Mean inverse distances in the exact ground state of masses 3, 1 and ∞ and charges −1, −1 and 20

In the 3D continuum (ħ = 1), three particles with masses 3, 1 and ∞ and charges −1, −1 and 20 have
H = p₁²/6 + p₂²/2 + 1/r₁₂ − 20/r₁₃ − 20/r₂₃.
E is the bottom of the spectrum, with particle 3 fixed. Bound ⟨1/r₁₂⟩ and ⟨1/r₂₃⟩ in the ground state.

Final and intermediate bounds are rounded outwards (lower ones down, upper ones up), with their coefficients rounded in the safe direction and ⟨r₁₂⟩ up. Percentages come from the printed numbers.

1. A trial state. Any state's mean energy bounds E from above. Put r₁₂ = x + y, r₁₃ = x + z, r₂₃ = y + z, with volume r₁₂r₁₃r₂₃ dx dy dz. For the weight exp(−αx − βy − γz), let Π = αβγ. In units of 1/Π³, the overlap (the integral of 1) is 2(α + β + γ)(αβ + αγ + βγ) − 4Π, and the integral of 1/r₁₂ is 2α²β² + (α + β + γ)Π. By parts, ψ = e^(−F) has ⟨p²⟩ = ⟨∇²F⟩/2. Take ψ = exp(−8r₁₃ − 5r₂₃/2).
ψ² has (α, β, γ) = (16, 5, 21), Π = 1680 and overlap 2·42·521 − 4·1680 = 37044. 1/r₁₂ gives 2·80² + 70560 = 83360, 1/r₁₃ gives 2·336² + 70560 = 296352 and 1/r₂₃ gives 2·105² + 70560 = 92610.
Then p₁² gives 8·296352 = 2370816 and p₂² gives (5/2)·92610 = 231525. The kinetic energy is (1/6)·2370816 + (1/2)·231525 = 1021797/2 and the net attraction is −83360 + 20·296352 + 20·92610 = 7695880.
Multiplying the exponents by λ gives ⟨H⟩ ≤ 13.7917λ² − 207.749λ. At λ ≈ 7.532, E ≤ −207.749²/(4·13.7917) ≤ −782.34. That's below the threshold −600, so a ground state exists.

2. Bazley's bound. Without 1/r₁₂ the ground state is exp(−60r₁₃ − 20r₂₃), at −600 − 200 = −800, and the next level is 150 higher. The bare ground state has ⟨r₁₂⟩ = 3/120 + 3/40 − (3·60² + 7·60·20 + 3·20²)/(2·80³) = 41/512, so by Cauchy–Schwarz 1/r₁₂ is at least 1/(41/512) times its projector. That lifts this one state and leaves the next level where it is.
E ≥ −800 + min(1/(41/512), 150) = −32288/41 ≥ −787.52.

3. Varying the repulsion. The ground state is a trial state for H + s/r₁₂, so a lower bound L on that gives s⟨1/r₁₂⟩ ≥ L + 782.34.
s = −1: L = −800, so ⟨1/r₁₂⟩ ≤ 17.7.
s = −0.5: L = −800 + min((1/2)/0.08008, 150) ≥ −793.76, so ⟨1/r₁₂⟩ ≤ 22.9.
s = 5.5: L = −800 + min(6.5/0.08008, 150) ≥ −718.84, so ⟨1/r₁₂⟩ ≥ 11.5.
s = 11: L = −800 + min(12/0.08008, 150) ≥ −650.15, so ⟨1/r₁₂⟩ ≥ 12.0.
s = 17: L = −800 + min(18/0.08008, 150) = −650, so ⟨1/r₁₂⟩ ≥ 7.78.

4. Varying particle 2's attraction. The same works for H + s/r₂₃. For 1s exponents a and b, ⟨r₁₂⟩ = 3/(2a) + 3/(2b) − (3a² + 7ab + 3b²)/(2(a + b)³).
s = −6: the exponent becomes 26 and ⟨r₁₂⟩ ≤ 0.06403; L = −600 − 26²/2 + min(1/0.06403, 253.5) ≥ −922.39, so ⟨1/r₂₃⟩ ≤ 23.4.
s = −3: the exponent becomes 23 and ⟨r₁₂⟩ ≤ 0.07094; L = −600 − 23²/2 + min(1/0.07094, 198.375) ≥ −850.41, so ⟨1/r₂₃⟩ ≤ 22.7.
s = 3: the exponent becomes 17 and ⟨r₁₂⟩ ≤ 0.09264; L = −600 − 17²/2 + min(1/0.09264, 108.375) ≥ −733.71, so ⟨1/r₂₃⟩ ≥ 16.2.
s = 6: the exponent becomes 14 and ⟨r₁₂⟩ ≤ 0.1109; L = −600 − 14²/2 + min(1/0.1109, 73.5) ≥ −688.99, so ⟨1/r₂₃⟩ ≥ 15.5.

5. The virial theorem. The kinetic energy is T = −E ≥ 782.34, and dilating the bare bound −800 limits the attraction to 2√(800T). The repulsion is the attraction less 2T, and that limit falls for T > 200, so ⟨1/r₁₂⟩ ≤ 2(√(800·782.34) − 782.34) ≤ 17.6.

Result: 12.0 ≤ ⟨1/r₁₂⟩ ≤ 17.6 and 16.2 ≤ ⟨1/r₂₃⟩ ≤ 22.7. The trial state has 16.9 and 18.8, and the widths are 33.1% and 34.6% of those, against 0.66% for the energy. A large basis gives 17.2 and 19.3 (uncertified).

Second case. Three particles with masses 3, 1 and ∞ and charges −1/2, −1 and 20 have
H = p₁²/6 + p₂²/2 + 1/(2r₁₂) − 10/r₁₃ − 20/r₂₃.

1. A trial state. Take ψ = exp(−3r₁₃/2 − r₂₃).
ψ² has (α, β, γ) = (3, 2, 5), Π = 30 and overlap 2·10·31 − 4·30 = 500. 1/r₁₂ gives 2·6² + 300 = 372, 1/r₁₃ gives 2·15² + 300 = 750 and 1/r₂₃ gives 2·10² + 300 = 500.
Then p₁² gives (3/2)·750 = 1125 and p₂² gives 500. The kinetic energy is (1/6)·1125 + (1/2)·500 = 875/2 and the net attraction is −(1/2)·372 + 10·750 + 20·500 = 17314.
Multiplying the exponents by λ gives ⟨H⟩ ≤ 0.875λ² − 34.628λ. At λ ≈ 19.79, E ≤ −34.628²/(4·0.875) ≤ −342.599. That's below the threshold −200, so a ground state exists.

2. Bazley's bound. Without 1/(2r₁₂) the ground state is exp(−30r₁₃ − 20r₂₃), at −150 − 200 = −350, and the next level is 225/2 higher. The bare ground state has ⟨r₁₂⟩ = 3/60 + 3/40 − (3·30² + 7·30·20 + 3·20²)/(2·50³) = 0.0926, so by Cauchy–Schwarz 1/(2r₁₂) is at least (1/2)/0.0926 times its projector.
E ≥ −350 + min((1/2)/0.0926, 225/2) ≥ −344.601.

3. Varying the repulsion. The ground state is a trial state for H + s/r₁₂, so a lower bound L on that gives s⟨1/r₁₂⟩ ≥ L + 342.599.
s = −0.5: L = −350, so ⟨1/r₁₂⟩ ≤ 14.9.
s = −0.25: L = −350 + min((1/4)/0.0926, 225/2) ≥ −347.301, so ⟨1/r₁₂⟩ ≤ 18.9.
s = 4.7: L = −350 + min(5.2/0.0926, 225/2) ≥ −293.845, so ⟨1/r₁₂⟩ ≥ 10.3.
s = 9.5: L = −350 + min(10/0.0926, 225/2) ≥ −242.009, so ⟨1/r₁₂⟩ ≥ 10.5.
s = 14.5: L = −350 + min(15/0.0926, 225/2) = −237.5, so ⟨1/r₁₂⟩ ≥ 7.24.

4. Varying particle 2's attraction. The same works for H + s/r₂₃.
s = −4: the exponent becomes 24 and ⟨r₁₂⟩ ≤ 0.08244; L = −150 − 24²/2 + min((1/2)/0.08244, 112.5) ≥ −431.935, so ⟨1/r₂₃⟩ ≤ 22.4.
s = −2: the exponent becomes 22 and ⟨r₁₂⟩ ≤ 0.08699; L = −150 − 22²/2 + min((1/2)/0.08699, 112.5) ≥ −386.253, so ⟨1/r₂₃⟩ ≤ 21.9.
s = 2: the exponent becomes 18 and ⟨r₁₂⟩ ≤ 0.09965; L = −150 − 18²/2 + min((1/2)/0.09965, 112.5) ≥ −306.983, so ⟨1/r₂₃⟩ ≥ 17.8.
s = 4: the exponent becomes 16 and ⟨r₁₂⟩ ≤ 0.1087; L = −150 − 16²/2 + min((1/2)/0.1087, 96) ≥ −273.401, so ⟨1/r₂₃⟩ ≥ 17.2.

5. The virial theorem. The kinetic energy is T = −E ≥ 342.599, and dilating the bare bound −350 limits the attraction to 2√(350T). The repulsion is the attraction less 2T, and that limit falls for T > 175/2, so ⟨1/r₁₂⟩ ≤ 2(√(350·342.599) − 342.599)/(1/2) ≤ 14.8.

Result: 10.5 ≤ ⟨1/r₁₂⟩ ≤ 14.8 and 17.8 ≤ ⟨1/r₂₃⟩ ≤ 21.9. The trial state has 14.7 and 19.8, and the widths are 29.3% and 20.7% of those, against 0.58% for the energy. A large basis gives 14.6 and 19.8 (uncertified).